Bounds on the magnetization curve of the spin-1/2 Heisenberg antiferromagnet on the square-hexagon-dodecagon lattice with the short diagonals of its hexagons, J = (3/4, 1, 1, 1/2)

Spins 1/2 sit on the infinite square-hexagon-dodecagon lattice with the short diagonals of its hexagons. Its 2D cell has twelve sites (A1 to A12), and A12(0,1) is A12 shifted by (0,1) cells. Each cell's 30 bonds form four symmetry classes:
class 1, J₁ = 3/4: A1–A7, A2–A5, A3–A4, A6–A11, A8–A12, A9–A10 (making dimers)
class 2, J₂ = 1: A1–A12(0,1), A2–A6, A3–A9(1,0), A4–A10(1,0), A5–A11, A7–A8(0,1) (making dimers)
class 3, J₃ = 1: A1–A2, A3–A7, A4–A5, A6–A9, A8–A11, A10–A12 (making dimers)
class 4, J₄ = 1/2: A1–A3, A1–A5, A2–A4, A2–A7, A3–A5, A4–A7, A6–A8, A6–A10, A8–A10, A9–A11, A9–A12, A11–A12 (short diagonals, making triangles)
H = Σ J Sᵢ·Sⱼ − h Σ Sᶻᵢ counts each bond once, with ħ = 1. Bound the ground-state energy per site e at every h ≥ 0, and the field h* at which all spins become polarized.

Decimal bounds and ranges are rounded outwards (lower ends down, upper ends up), the cone's coefficient of sin²θ up and its highest h down. Gaps come from the rounded bounds.

Let c₁, c₂, c₃, c₄ be the mean of ⟨S·S⟩ over each class, and m that of ⟨Sᶻ⟩. Then e = (3/8)c₁ + (1/2)c₂ + (1/2)c₃ + (1/2)c₄ − hm. A piece with total spin T has Tᶻ ≤ T, so any rising line under its levels, plotted against T, is an operator inequality in Tᶻ. Averaged over the piece's symmetry copies, it holds for these means in any state. S₁, S₂, … are a piece's spins as listed, and a sum of spins shares its letter with its quantum number.

The bond A1–A7 has levels −3/4, 1/4 at T = 0, 1, so c₁ ≥ max[−3/4, 2m − 3/4].
The bond A1–A12(0,1) likewise gives c₂ ≥ max[−3/4, 2m − 3/4].
The bond A1–A2 likewise gives c₃ ≥ max[−3/4, 2m − 3/4].
The bond A1–A3 likewise gives c₄ ≥ max[−3/4, 2m − 3/4].
(a) On the triangle {A1, A3, A7}, T = S₁+S₂+S₃ gives S₁·S₂ + S₁·S₃ + S₂·S₃ = (1/2)T(T+1) − 9/8. Its lowest level for each T is −3/4, 3/4 at T = 1/2, 3/2, and Tᶻ averages to 3m. So
  c₁ + c₃ + c₄ ≥ max[−3/4, (9/2)m − 3/2].
(b) On the 5-site piece {A1, A12(0,1), A7, A2, A3}, K = S₄+S₅, L = S₃+K, M = S₂+L and T = S₁+M give 3S₁·M + S₃·K = (3/2)T(T+1) − (3/2)M(M+1) + (1/2)L(L+1) − (1/2)K(K+1) − 3/2. Its lowest level for each T is −4, −4, 7/2 at T = 1/2, 3/2, 5/2, and Tᶻ averages to 5m. So
  3c₁ + 3c₂ + 4c₃ + 4c₄ ≥ max[−4, (75/2)m − 61/4].

Minimizing e under these, with c₁ ≤ 1/4, c₂ ≤ 1/4, c₃ ≤ 1/4, c₄ ≤ 1/4 and |m| ≤ 1/2, gives a broken line:
h | optimal c₁, c₂, c₃, c₄ | optimal m | e ≥
0 to 1/4 | 1/12, −3/4, 1/4, −3/4 | 0 | −19/32
1/4 to 51/16 | 17/188, −73/188, −73/188, −73/188 | 17/94 | −825/1504 − (17/94)h
above 51/16 | 1/4, 1/4, 1/4, 1/4 | 1/2 | 15/32 − (1/2)h
As e is concave in h, and its slope is at least −1/2, only the corners need proof, each by a positive combination of the inequalities:
  h = 0: e = (1/8)c₂ + (1/8)(3c₁ + 3c₂ + 4c₃ + 4c₄) ≥ −3/32 − 1/2 = −19/32
  h = 1/4: e = (1/8)(c₂ − 2m) + (1/8)(3c₁ + 3c₂ + 4c₃ + 4c₄) ≥ −3/32 − 1/2 = −19/32
  h = 51/16: e = (1/2)(c₂ − 2m) + (1/8)(c₃ − 2m) + (1/8)(c₄ − 2m) + (3/16)(2c₁ + 2c₃ + 2c₄ − 9m) ≥ −3/8 − 3/32 − 3/32 − 9/16 = −9/8

Trial states give upper bounds. In the cone state the spins have azimuth 0° at A1, 135° at A2, 120° at A3, 15° at A4, 240° at A5, 315° at A6, 255° at A7, 195° at A8, 180° at A9, 75° at A10, 60° at A11, 300° at A12, advancing by 120° and 240° per cell along the axes, and one polar angle θ. So e ≤ −0.3001 sin²θ + (15/32) cos²θ − (1/2)h cos θ, which is least at cos θ ≈ 0.3252 h, up to 1.
State 1 has each class-2 bond at its lowest level with T = Tᶻ = 0: c₁ = 0, c₂ = −3/4, c₃ = 0, c₄ = 0 and m = 0, so e ≤ −3/8.
State 2 has all spins up: c₁ = 1/4, c₂ = 1/4, c₃ = 1/4, c₄ = 1/4 and m = 1/2, so e ≤ 15/32 − (1/2)h.

The pieces are added one at a time below. Gaps are relative to 0.375, the size of the trial energy at h = 0. The last column is what the inequalities allow once e is at most the trial energy, before that is rounded.
h | e ≥ from bonds | with (a) | with (b) | e ≤ | gap | m over its saturated value
0 | −1.407 | −0.782 | −0.594 | −0.375 (state 1) | 58% | ≤ 0.48
0.5 | −1.407 | −0.782 | −0.639 | −0.375 (state 1) | 70% | ≤ 0.56
1 | −1.407 | −0.782 | −0.730 | −0.381 (cone) | 93% | ≤ 0.68
1.5 | −1.407 | −0.844 | −0.820 | −0.483 (cone) | 90% | ≤ 0.77
2 | −1.407 | −0.928 | −0.911 | −0.625 (cone) | 76% | 0.03 to 0.85
2.5 | −1.407 | −1.011 | −1.001 | −0.808 (cone) | 51% | 0.19 to 0.93
3 | −1.407 | −1.094 | −1.092 | −1.031 (cone) | 16% | 0.31 to 1.00

Above h = 51/16 the lower bound equals the polarized state's energy, so h* ≤ 51/16. The cone is lower than that state up to h = 3.075. So 3.075 ≤ h* ≤ 3.188.